Lattice gas on the honeycomb bilayer, with V₁, V₁′, V₂ and V₃

The infinite honeycomb bilayer consists of the integer points (x, y, z) with z = 0 or 1 and x − y not divisible by 3, with metric R² = x² + xy + y² + z². Each site has an occupation n = 0 or 1, and H = Σ V nᵢnⱼ, counting each pair once, with couplings labelled by symmetry class.

class | R² | example | pairs per site
1 | 1 | (1,0,0) to (0,1,0), Δz = 0 | 3/2
1′ | 1 | (1,0,0) to (1,0,1), Δz = ±1 | 1/2
2 | 2 | (0,1,0) to (1,0,1) | 3/2
3 | 3 | (2,0,0) to (0,1,0) | 3

Bound the least energy per site E₀ at each density θ from 0 to 1/2, for (V₁, V₁′, V₂, V₃) = (8, 2, −3, 2), (12, 10, −5, 5) and (12, 12, 1, 8).

With spatial averages θ = ⟨n⟩ and P = ⟨nᵢnⱼ⟩, the energy per site is E = (3/2)V₁P₁ + (1/2)V₁′P₁′ + (3/2)V₂P₂ + 3V₃P₃. An inequality that holds in every state of a small cluster can be averaged over all the cluster's symmetry images. That makes it a linear constraint on these moments in any configuration, periodic or not. Below, a, b, c, … are the values on a cluster's sites, in order, and brackets give the classes of their pairs. Coexisting domains of two structures attain the chord between their points (θ, E). Kanamori's method proves a chord to be E₀ by writing E minus the chord as a sum of nonnegative terms.

For (8, 2, −3, 2), E = 12P₁ + P₁′ − (9/2)P₂ + 6P₃. A search of periodic cells suggests these structures, with moments (θ, P₁, P₁′, P₂, P₃):
I: the empty lattice; (0, 0, 0, 0, 0); E = 0
II: particles only at (0,1,0), (2,1,0), (3,1,1), (1,3,1), with periods (2,2,0), (−2,4,0) (16-site cell); (1/4, 0, 0, 1/12, 0); E = −3/8
III: particles only at (0,−1,0), (2,0,0), (0,1,0), (1,3,0), (−1,0,1), (1,0,1), (0,2,1), (0,4,1), with periods (3,−3,0), (3,3,0) (24-site cell); (1/3, 0, 0, 2/9, 1/9); E = −1/3
IV: particles only where 2x − 5y − 6z ≡ 1, 2, 5, 13, 16, 17 mod 24 (32-site cell); (3/8, 0, 0, 1/4, 1/6); E = −1/8
V: particles only where x − y + z ≡ 0, 1 mod 3 (4-site cell); (1/2, 0, 0, 1/2, 1/2); E = 3/4

On the tetrahedron a (1,−1,0), b (2,0,0), c (0,1,0), d (1,0,1) [ad, bd, cd in class 2; ab, ac, bc in 3], the integer N = a+b+c−d has ⟨N⟩ = 2θ and ⟨N²⟩ = 4θ − 6P₂ + 6P₃, so N(N−1) ≥ 0 gives L₁ = θ − 3P₂ + 3P₃ ≥ 0.
Chord I–II is exact, as E + (3/2)θ = (3/2)L₁ + 12P₁ + P₁′ + (3/2)P₃ ≥ 0.
On the centred triangle a (1,−1,0), b (1,0,0), c (2,0,0), d (0,1,0) [ab, bc, bd in 1; ac, ad, cd in 3], N = a+b+c+d has ⟨N⟩ = 4θ and ⟨N²⟩ = 4θ + 6P₁ + 6P₃, so (N−1)(N−2) ≥ 0 gives L₂ = 1 − 4θ + 3P₁ + 3P₃ ≥ 0.
Chord II–III is exact, as E − ((1/2)θ − 1/2) = (3/2)L₁ + (1/2)L₂ + (21/2)P₁ + P₁′ ≥ 0.
On a (1,−1,0), b (1,0,0), c (2,0,0), d (0,1,0), e (1,0,1) [ab, bc, bd in 1; be in 1′; ae, ce, de in 2; ac, ad, cd in 3], N = a+b+c+d−e has ⟨N⟩ = 3θ and ⟨N²⟩ = 5θ + 6P₁ − 2P₁′ − 6P₂ + 6P₃, so (N−1)(N−2) ≥ 0 gives L₃ = 1 − 2θ + 3P₁ − P₁′ − 3P₂ + 3P₃ ≥ 0.
Chord III–IV is exact, as E − (5θ − 2) = (1/2)L₂ + (3/2)L₃ + 6P₁ + (5/2)P₁′ ≥ 0.
On the square a (1,0,0), b (0,1,0), c (1,0,1), d (0,1,1) [ab, cd in 1; ac, bd in 1′; ad, bc in 2], N = a+b+c+d has ⟨N⟩ = 4θ and ⟨N²⟩ = 4θ + 4P₁ + 4P₁′ + 4P₂, so (N−1)(N−2) ≥ 0 gives L₄ = 1 − 4θ + 2P₁ + 2P₁′ + 2P₂ ≥ 0.
Chord IV–V is exact, as E − (7θ − 11/4) = 2L₃ + (3/4)L₄ + (9/2)P₁ + (3/2)P₁′ ≥ 0.

So at chemical potential μ the ground state has θ = 1/4 for −3/2 < μ < 1/2, θ = 1/3 for 1/2 < μ < 5 and θ = 3/8 for 5 < μ < 7. A linear program at fixed θ also bounds E₀, starting from the range that the one-site moment leaves each term alone (Fréchet's inequalities). The table gives its bound at the θ of II, III, IV and V as larger clusters are admitted, and the worst gap there, relative to the 23/8 by which V beats a random arrangement with the same θ, which has E = 29/8.

θ | 1/4 | 1/3 | 3/8 | 1/2 | gap
each term alone (Fréchet) | −9/8 | −3/2 | −27/16 | −9/4 | 104%
plus L on ≤ 4 sites | −3/8 | −1/3 | −5/16 | −1/4 | 35%
plus L on ≤ 5 sites | −3/8 | −1/3 | −1/8 | 3/4 | 0

For (12, 10, −5, 5), E = 18P₁ + 5P₁′ − (15/2)P₂ + 15P₃. The candidates are:
I: θ = 0, E = 0
II: θ = 1/4, E = −5/8
III: θ = 1/3, E = 0
IV: θ = 3/8, E = 5/8
VI: particles only where x + y + z ≡ 0 mod 2 (8-site cell); (1/2, 1/6, 0, 1/3, 1/6); E = 3

Chord I–II is exact, as E + (5/2)θ = (5/2)L₁ + 18P₁ + 5P₁′ + (15/2)P₃ ≥ 0.
Chord II–III is exact, as E − ((15/2)θ − 5/2) = (5/2)L₁ + (5/2)L₂ + (21/2)P₁ + 5P₁′ ≥ 0.
Chord III–IV is exact, as E − (15θ − 5) = (5/2)L₂ + (5/2)L₃ + 3P₁ + (15/2)P₁′ ≥ 0.
Chord IV–VI is exact, as E − (19θ − 13/2) = (3/2)L₂ + (7/2)L₃ + (3/2)L₄ + (11/2)P₁′ ≥ 0.
So θ = 1/4 for −5/2 < μ < 15/2, θ = 1/3 for 15/2 < μ < 15 and θ = 3/8 for 15 < μ < 19. At θ = 1/2 the linear program's bound, with Fréchet's inequalities always kept, drops from 3 to 5/4 without L₃ and 5/2 without L₄. No other single L matters there.

For (12, 12, 1, 8), E = 18P₁ + 6P₁′ + (3/2)P₂ + 24P₃. The candidates are:
I: θ = 0, E = 0
VII: particles only at (0,1,0), (2,0,1), with periods (3,0,0), (0,3,0) (12-site cell); (1/6, 0, 0, 0, 0); E = 0
II: θ = 1/4, E = 1/8
VIII: particles only at (1,0,0), (0,1,0), (2,0,1), (2,1,1), with periods (3,0,0), (0,3,0) (12-site cell); (1/3, 1/9, 0, 1/9, 0); E = 13/6
IX: particles only where 7x − y + 2z ≡ 0, 2, 3, 6, 10, 13, 16, 20, 23 mod 24 (32-site cell); (3/8, 1/8, 0, 1/8, 1/24); E = 55/16
VI: θ = 1/2, E = 15/2

Chord I–VII is exact, as E = 18P₁ + 6P₁′ + (3/2)P₂ + 24P₃ ≥ 0.
On a (1,0,0), b (2,0,0), c (0,1,0), d (2,1,0), e (0,2,0), f (1,2,0), g (1,0,1), k (2,0,1), l (0,1,1), m (2,1,1), o (0,2,1), p (1,2,1), add these lines, whose means follow the arrows:
  −(a + b + c + d + e + f + g + k + l + m + o + p) → −12θ
  ab + ac + bd + ce + df + ef + gk + gl + km + lo + mp + op → 12P₁
  ag + bk + cl + dm + eo + fp → 6P₁′
  ak + al + bg + bm + cg + co + dk + dp + el + ep + fm + fo → 12P₂
  ad + ae + bc + bf + cf + de + gm + go + kl + kp + lp + mo → 12P₃
Over 2¹² states the least sum is −2, so L₅ = 1 − 6θ + 6P₁ + 3P₁′ + 6P₂ + 6P₃ ≥ 0.
Chord VII–II is exact, as E − ((3/2)θ − 1/4) = (1/4)L₅ + (33/2)P₁ + (21/4)P₁′ + (45/2)P₃ ≥ 0.
On the sites of L₃, N = a+b+c+d+e has ⟨N⟩ = 5θ and ⟨N²⟩ = 5θ + 6P₁ + 2P₁′ + 6P₂ + 6P₃, so (N−1)(N−2) ≥ 0 gives L₆ = 1 − 5θ + 3P₁ + P₁′ + 3P₂ + 3P₃ ≥ 0.
Chord II–VIII is exact, as E − ((49/2)θ − 6) = (11/2)L₂ + (1/2)L₆ + (11/2)P₁′ + 6P₃ ≥ 0.
On (1,−1,0), (2,0,0), (0,1,0) [all pairs in class 3], (a+b+c−1)(a+b+c−2) ≥ 0 gives L₇ = 1 − 3θ + 3P₃ ≥ 0.
Chord VIII–IX is exact, as E − ((61/2)θ − 8) = (11/2)L₂ + (1/2)L₆ + 2L₇ + (11/2)P₁′ ≥ 0.
Chord IX–VI is exact, as E − ((65/2)θ − 35/4) = (11/2)L₂ + (3/4)L₄ + (5/2)L₇ + (9/2)P₁′ ≥ 0.
So θ = 1/6 for 0 < μ < 3/2, θ = 1/4 for 3/2 < μ < 49/2, θ = 1/3 for 49/2 < μ < 61/2 and θ = 3/8 for 61/2 < μ < 65/2. At θ = 1/2 the linear program's bound drops from 15/2 to 29/4 without L₂, 29/4 without L₄ and 25/4 without L₇. No other single L matters there.

The searches whose results were kept took 0.2 s, with candidate clusters and inequalities already listed.